Do the charges −1, −0.95 and 1.2 bind at masses 1, 0.8 and 1?

In the 3D continuum (ħ = 1), three particles with masses 1, 0.8 and 1 and charges −1, −0.95 and 1.2 have
H = p₁²/2 + 5p₂²/8 + p₃²/2 + 0.95/r₁₂ − 1.2/r₁₃ − 1.14/r₂₃.
E is the bottom of the spectrum at zero total momentum, with no exchange symmetry imposed.

Final and intermediate bounds are rounded outwards (lower ones down, upper ones up), with their coefficients rounded in the safe direction. Percentages come from the printed numbers.

1. The threshold. The atom 13 has reduced mass 1/2 and energy −0.36 and the atom 23 has reduced mass 4/9 and energy −0.2888, so binding means E < −0.36. Far away, particle 2 feels −0.19/r, which guarantees some binding but not how much.

2. One exponential. Any state's mean energy bounds E from above. Put r₁₂ = x + y, r₁₃ = x + z, r₂₃ = y + z, with volume r₁₂r₁₃r₂₃ dx dy dz. For the weight exp(−αx − βy − γz), let Π = αβγ. In units of 1/Π³, the overlap (the integral of 1) is 2(α + β + γ)(αβ + αγ + βγ) − 4Π, and the integral of 1/r₁₂ is 2α²β² + (α + β + γ)Π. By parts, ψ = e^(−F) has ⟨p²⟩ = ⟨∇²F⟩/2. Between two exponentials with exponents a, b and a′, b′ at a particle, its p² gives (a + b)(a′ + b′) − (ab′ + a′b)(1 − cos θ), with θ the angle there, and the integral of 1 − cos θ₁ is 4α²(β + γ). Take ψ = exp(−3r₁₃/2 − r₂₃/2).
ψ² has (α, β, γ) = (3, 1, 4), Π = 12 and overlap 2·8·19 − 4·12 = 256. 1/r₁₂ gives 2·3² + 96 = 114, 1/r₁₃ gives 2·12² + 96 = 384 and 1/r₂₃ gives 2·4² + 96 = 128.
Then p₁² gives (3/2)·384 = 576, p₂² gives (1/2)·128 = 64 and p₃² gives (3/2)·384 + (1/2)·128 = 640. The kinetic energy is (1/2)·576 + (5/8)·64 + (1/2)·640 = 648 and the net attraction is −0.95·114 + 1.2·384 + 1.14·128 = 498.42.
Multiplying the exponents by λ gives ⟨H⟩ ≤ 2.53125λ² − 1.94695λ. At λ ≈ 0.3846, E ≤ −1.94695²/(4·2.53125) ≤ −0.37438. That is 4.0% below −0.36.

3. Two exponentials. Take ψ = φ + 0.8χ, with φ = exp(r₁₂ − 7r₁₃ − 10r₂₃) and χ = exp(−r₁₂ − 11r₁₃ − 2r₂₃).
φ² has (α, β, γ) = (12, 18, 34), Π = 7344 and overlap 2·64·1236 − 4·7344 = 128832. 1/r₁₂ gives 2·216² + 470016 = 563328, 1/r₁₃ gives 2·408² + 470016 = 802944 and 1/r₂₃ gives 2·612² + 470016 = 1219104.
Then p₁² gives −563328 + 7·802944 = 5057280, p₂² gives −563328 + 10·1219104 = 11627712 and p₃² gives 7·802944 + 10·1219104 = 17811648. The kinetic energy is (1/2)·5057280 + (5/8)·11627712 + (1/2)·17811648 = 18701784 and the net attraction is −0.95·563328 + 1.2·802944 + 1.14·1219104 = 1818149.76.
φχ has (α, β, γ) = (18, 12, 30), Π = 6480 and overlap 2·60·1116 − 4·6480 = 108000. 1/r₁₂ gives 2·216² + 388800 = 482112, 1/r₁₃ gives 2·540² + 388800 = 972000 and 1/r₂₃ gives 2·360² + 388800 = 648000. The three 1 − cos θ give 54432, 27648 and 108000.
Then p₁² gives 72·108000 + 4·54432 = 7993728, p₂² gives 27·108000 − 8·27648 = 2694816 and p₃² gives 221·108000 − 124·108000 = 10476000. The kinetic energy is (1/2)·7993728 + (5/8)·2694816 + (1/2)·10476000 = 10919124 and the net attraction is −0.95·482112 + 1.2·972000 + 1.14·648000 = 1447113.6.
χ² has (α, β, γ) = (24, 6, 26), Π = 3744 and overlap 2·56·924 − 4·3744 = 88512. 1/r₁₂ gives 2·144² + 209664 = 251136, 1/r₁₃ gives 2·624² + 209664 = 988416 and 1/r₂₃ gives 2·156² + 209664 = 258336.
Then p₁² gives 251136 + 11·988416 = 11123712, p₂² gives 251136 + 2·258336 = 767808 and p₃² gives 11·988416 + 2·258336 = 11389248. The kinetic energy is (1/2)·11123712 + (5/8)·767808 + (1/2)·11389248 = 11736360 and the net attraction is −0.95·251136 + 1.2·988416 + 1.14·258336 = 1242023.04.
Relative to φ², the other two have the weights 1.6·(17/15)³ ≈ 2.329126 and 0.64·(51/26)³ ≈ 4.830259. The sums are about 807913.5 for the norm, 100823500 for the kinetic energy and 11187950 for the attraction.
Multiplying the exponents by λ gives ⟨H⟩ ≤ 124.795λ² − 13.8479λ. At λ ≈ 0.05548, E ≤ −13.8479²/(4·124.795) ≤ −0.38415.

Result: E ≤ −0.38415. The system is bound by at least 0.38415 − 0.36 = 0.02415, or about 6.7% of the atom's binding energy. A large basis gives −0.38982 (uncertified), so the proof finds about 81% of the binding.
Step 3's state has ⟨1/r₁₂⟩ ≤ 0.200, ⟨1/r₁₃⟩ ≈ 0.538 and ⟨1/r₂₃⟩ ≈ 0.273. So it stays below −0.36 while the coefficient of 1/r₁₂ is under 0.95 + 0.02415/0.200 ≥ 1.07.

Second case. Three particles with masses 1, 0.8 and 1 and charges −1, −1.05 and 1.2 have
H = p₁²/2 + 5p₂²/8 + p₃²/2 + 1.05/r₁₂ − 1.2/r₁₃ − 1.26/r₂₃.

1. The threshold. The atom 13 has reduced mass 1/2 and energy −0.36 and the atom 23 has reduced mass 4/9 and energy −0.3528, so binding means E < −0.36. Far away, particle 2 feels −0.21/r, which guarantees some binding but not how much.

2. One exponential. Take ψ = exp(r₁₂/2 − 6r₁₃ − 9r₂₃/2).
ψ² has (α, β, γ) = (11, 8, 21), Π = 1848 and overlap 2·40·487 − 4·1848 = 31568. 1/r₁₂ gives 2·88² + 73920 = 89408, 1/r₁₃ gives 2·231² + 73920 = 180642 and 1/r₂₃ gives 2·168² + 73920 = 130368.
Then p₁² gives −(1/2)·89408 + 6·180642 = 1039148, p₂² gives −(1/2)·89408 + (9/2)·130368 = 541952 and p₃² gives 6·180642 + (9/2)·130368 = 1670508. The kinetic energy is (1/2)·1039148 + (5/8)·541952 + (1/2)·1670508 = 1693548 and the net attraction is −1.05·89408 + 1.2·180642 + 1.26·130368 = 287155.68.
Multiplying the exponents by λ gives ⟨H⟩ ≤ 53.6477λ² − 9.09641λ. At λ ≈ 0.08478, E ≤ −9.09641²/(4·53.6477) ≤ −0.38559. That is 7.1% below −0.36.

3. Two exponentials. Take ψ = φ + 0.8χ, with φ = exp(−3r₁₃ − r₂₃) and χ = exp(−r₁₃ − 3r₂₃).
φ² has (α, β, γ) = (6, 2, 8), Π = 96 and overlap 2·16·76 − 4·96 = 2048. 1/r₁₂ gives 2·12² + 1536 = 1824, 1/r₁₃ gives 2·48² + 1536 = 6144 and 1/r₂₃ gives 2·16² + 1536 = 2048.
Then p₁² gives 3·6144 = 18432, p₂² gives 2048 and p₃² gives 3·6144 + 2048 = 20480. The kinetic energy is (1/2)·18432 + (5/8)·2048 + (1/2)·20480 = 20736 and the net attraction is −1.05·1824 + 1.2·6144 + 1.26·2048 = 8038.08.
φχ has (α, β, γ) = (4, 4, 8), Π = 128 and overlap 2·16·80 − 4·128 = 2048. 1/r₁₂ gives 2·16² + 2048 = 2560, 1/r₁₃ gives 2·32² + 2048 = 4096 and 1/r₂₃ gives 2·32² + 2048 = 4096. The three 1 − cos θ give 768, 768 and 2048.
Then p₁² gives 3·2048 = 6144, p₂² gives 3·2048 = 6144 and p₃² gives 16·2048 − 10·2048 = 12288. The kinetic energy is (1/2)·6144 + (5/8)·6144 + (1/2)·12288 = 13056 and the net attraction is −1.05·2560 + 1.2·4096 + 1.26·4096 = 7388.16.
χ² has (α, β, γ) = (2, 6, 8), Π = 96 and overlap 2·16·76 − 4·96 = 2048. 1/r₁₂ gives 2·12² + 1536 = 1824, 1/r₁₃ gives 2·16² + 1536 = 2048 and 1/r₂₃ gives 2·48² + 1536 = 6144.
Then p₁² gives 2048, p₂² gives 3·6144 = 18432 and p₃² gives 2048 + 3·6144 = 20480. The kinetic energy is (1/2)·2048 + (5/8)·18432 + (1/2)·20480 = 22784 and the net attraction is −1.05·1824 + 1.2·2048 + 1.26·6144 = 8283.84.
Relative to φ², the other two have the weights 1.6·(3/4)³ = 0.675 and 0.64·1³ = 0.64. The sums are about 4741.12 for the norm, 44130.56 for the kinetic energy and 18326.75 for the attraction.
Multiplying the exponents by λ gives ⟨H⟩ ≤ 9.30805λ² − 3.86548λ. At λ ≈ 0.2076, E ≤ −3.86548²/(4·9.30805) ≤ −0.40131.

Result: E ≤ −0.40131. The system is bound by at least 0.40131 − 0.36 = 0.04131, or about 11.5% of the atom's binding energy. A large basis gives −0.40955 (uncertified), so the proof finds about 83% of the binding.
Step 3's state has ⟨1/r₁₂⟩ ≤ 0.207, ⟨1/r₁₃⟩ ≈ 0.447 and ⟨1/r₂₃⟩ ≈ 0.383. So it stays below −0.36 while the coefficient of 1/r₁₂ is under 1.05 + 0.04131/0.207 ≥ 1.24.